A lower bound worked in full for NSS, (3e, 3o)

The model geometry is Cs, with these bond lengths in Å: N–S1 1.55; S1–S2 1.94. Angle: S2–S1–N 117°. H is the Coulomb Hamiltonian of 3 electrons in the 3 natural orbitals of a ²A′ CASSCF/cc-pVDZ solution, with 18 inner orbitals (15 a′, 3 a″) kept full.

Orbitals (Cs labels; main atomic weights):
1 (a″): mixed π; N 2p 52%, S2 3p 34%
2 (a′): N 2p
3 (a″): π*(N–S1, S1–S2); N 2p 43%, S1 3p 35%

With E_pq = Σ_σ a†_pσ a_qσ, and leaving out the constant energy of the nuclei and inner orbitals, H = Σ h_pq E_pq + ½ Σ (pq|rs)(E_pq E_rs − δ_qr E_ps). The integrals below, rounded to whole millihartrees (mEh), define this finite model, whose lower bounds say nothing about the continuum. Those not related to them by permutation symmetry are zero.
h₁₁ = −1201, h₂₂ = −1355, h₃₃ = −1012, h₁₃ = 252
(11|11) = 384, (22|22) = 627, (33|33) = 394, (11|22) = 418, (11|33) = 380, (22|33) = 420
(12|12) = 18, (13|13) = 141, (23|23) = 17
(11|13) = −84, (12|23) = −15, (13|22) = −174, (13|33) = −82

Enclose its lowest doublet energy E by a trial state and a certificate short enough to check.

Energy bounds are rounded outwards (lower ones down, upper ones up), and floors on eigenvalues and the certificate's constant are rounded down. Gaps come from the printed energies.

The determinant Φ with occupations |210⟩ has E₀ = 2h₁₁ + h₂₂ + (11|11) + 2(11|22) − (12|12) = −2555. These orthogonal functions have its spin:
E₃₁²Φ/2, with coupling to Φ (13|13) = 141, lies −2h₁₁ + 2h₃₃ − (11|11) + (33|33) − 2(11|22) + 2(22|33) + (12|12) − (23|23) = 393 above it
E₂₁E₃₂Φ, with squared norm 2 and coupling to Φ −h₁₃ − (11|13) + 2(12|23) − (13|22) = −24
On Φ and these, H − E₀ has the lower triangle [0; 141, 393; −24, 19, 288]. The coefficients 1, −0.32, 0.08 give E ≤ −2555 − 52.9664/1.1152 ≤ −2602.49. Full CI, which is numerically exact, gives E ≤ −2604.443, so the correlation energy E₀ − E is 49.443 mEh.

On 3 electrons, H is a sum over pairs of K = (h + h′)/2 + v, where h and h′ act on the pair's two electrons and v is their repulsion. A doublet has on average 1.5 singlet and 1.5 triplet pairs. Each costs at least K's lowest eigenvalue for its spin (the D condition). The normalized pair 11 has 2×(−1201)/2 + 384 = −817.0, and 12 has (−1201 − 1355)/2 + 418 ± 18. Here are K's blocks, as rounded lower triangles, each with a floor on its eigenvalues that was proved by exact elimination.
Singlet 11, 13, 22, 33: [−817.0; 59.4, −585.5; 18.0, −21.2, −728.0; 141.0, 62.2, 17.0, −618.0] ≥ −892.8
Singlet 12, 23: [−842.0; −63.0, −746.5] ≥ −873.4
Triplet 12, 23: [−878.0; 33.0, −780.5] ≥ −888.2
Triplet 13: −867.5
So E ≥ −1.5×892.8 − 1.5×888.2 = −2671.5, a gap of 136% of the correlation energy.

Holes give the Q condition. The full shell has the Fock elements F₁₁ = −1201 + 384 + 2×418 − 18 + 2×380 − 141 = 620, F₂₂ = −1355 + 627 + 2×418 − 18 + 2×420 − 17 = 913, F₃₃ = −1012 + 394 + 2×380 − 141 + 2×420 − 17 = 824 and F₁₃ = −247, and the energy tr(h + F) = −1211. Its 3 holes have −F for h and the same repulsion, and form 1.5 singlet and 1.5 triplet pairs.
Singlet 11, 13, 22, 33: [−236.0; 55.9, −201.0; 18.0, −21.2, −286.0; 141.0, 58.7, 17.0, −430.0] ≥ −506.9
Singlet 12, 23: [−330.5; −65.5, −431.5] ≥ −463.8
Triplet 12, 23: [−366.5; 35.5, −465.5] ≥ −477.0
Triplet 13: −483.0
So E ≥ −1211 − 1.5×506.9 − 1.5×483.0 ≥ −2695.9, a gap of 185%.

Subtracting squares first does better. Let γ_pq = ⟨E_pq⟩ and Γ_pq,rs = Σ_στ ⟨a†_pσ a†_qτ a_sτ a_rσ⟩ = Γ_qp,sr = Γ_rs,pq in a real state, so that ⟨H⟩ = Σ h_pq γ_pq + ½ Σ (pr|qs) Γ_pq,rs. ‖B‖² is ⟨B†B⟩ summed over any spin components, P†_pq = a†_p↑a†_q↓ + a†_q↑a†_p↓ (one term if p = q), and σ_pq = a†_p σ a_q with Pauli's matrices.
s₁ = ‖P†₁₃ + 0.7P†₁₁ + 0.25P†₃₃‖² = 2.5525 − 1.49γ₁₁ − 1.0625γ₃₃ − 1.9γ₁₃ + 0.245Γ₁₁,₁₁ + Γ₁₃,₁₃ + Γ₁₃,₃₁ + 0.03125Γ₃₃,₃₃ + 1.4Γ₁₁,₁₃ + 0.175Γ₁₁,₃₃ + 0.5Γ₁₃,₃₃
s₂ = ‖σ₁₃ − 0.31σ₃₁ + 0.19σ₂₂‖² = 0.2883γ₁₁ + 0.1083γ₂₂ + 3γ₃₃ − 2.1922Γ₁₃,₁₃ − 1.0961Γ₁₃,₃₁ − 0.1083Γ₂₂,₂₂ + 1.86Γ₁₁,₃₃ − 0.5244Γ₁₂,₂₃ − 0.2622Γ₁₂,₃₂
s₃ = ‖P†₂₂ + 0.21P†₁₁ + 0.08P†₃₃‖² = 1.0505 − 0.0441γ₁₁ − γ₂₂ − 0.0064γ₃₃ + 0.02205Γ₁₁,₁₁ + 0.5Γ₂₂,₂₂ + 0.0032Γ₃₃,₃₃ + 0.21Γ₁₁,₂₂ + 0.0168Γ₁₁,₃₃ + 0.08Γ₂₂,₃₃

In ⟨H⟩ − 85.2s₁ − 56s₂ − 65s₃, these coefficients change:
constant: −2.5525×85.2 − 1.0505×65 ≥ −285.76
γ₁₁: −1201 + 1.49×85.2 − 0.2883×56 + 0.0441×65 ≈ −1087.33
γ₂₂: −1355 − 0.1083×56 + 65 ≈ −1296.06
γ₃₃: −1012 + 1.0625×85.2 − 3×56 + 0.0064×65 ≈ −1089.06
γ₁₃: 504 + 1.9×85.2 = 665.88
Γ₁₁,₁₁: 192 − 0.245×85.2 − 0.02205×65 ≈ 169.69
Γ₁₃,₁₃: 380 − 85.2 + 2.1922×56 ≈ 417.56
Γ₁₃,₃₁: 141 − 85.2 + 1.0961×56 ≈ 117.18
Γ₂₂,₂₂: 313.5 + 0.1083×56 − 0.5×65 ≈ 287.06
Γ₃₃,₃₃: 197 − 0.03125×85.2 − 0.0032×65 ≈ 194.13
Γ₁₁,₁₃: −168 − 1.4×85.2 = −287.28
Γ₁₁,₂₂: 18 − 0.21×65 = 4.35
Γ₁₁,₃₃: 141 − 0.175×85.2 − 1.86×56 − 0.0168×65 ≈ 20.84
Γ₁₂,₂₃: −30 + 0.5244×56 ≈ −0.63
Γ₁₂,₃₂: −348 + 0.2622×56 ≈ −333.32
Γ₁₃,₃₃: −164 − 0.5×85.2 = −206.6
Γ₂₂,₃₃: 17 − 0.08×65 = 11.8
Sharing each, unrounded, among its equal moments gives new integrals, and a new K.
Singlet 11, 13, 22, 33: [−747.94; 32.29, −553.45; 4.35, −21.21, −721.94; 20.84, 89.34, 11.80, −700.80] ≥ −756.11
Singlet 12, 23: [−755.70; −0.51, −755.56] ≥ −756.15
Triplet 12, 23: [−791.70; −0.13, −789.56] ≥ −791.71
Triplet 13: at least −787.82
So E ≥ −285.76 − 1.5×756.15 − 1.5×791.71 = −2607.55, a gap of 6.3%, and with the short trial state −2607.55 ≤ E ≤ −2602.49.

What each square buys, with the weights optimized afresh each time:
square | E ≥ with those up to it | E ≥ with all but it
s₁ | −2632.0 | −2663.9
s₂ | −2622.7 | −2632.0
s₃ | −2607.5 | −2622.7

A semidefinite program over all squares of aa, a†a† and a†a (DQG) certifies −2606.51 (a gap of 4.2%, in 0.01 s). Adding T1 and T2′, the sums of two squares of cubic operators whose three-electron terms cancel, gives −2604.444 (exact but for rounding).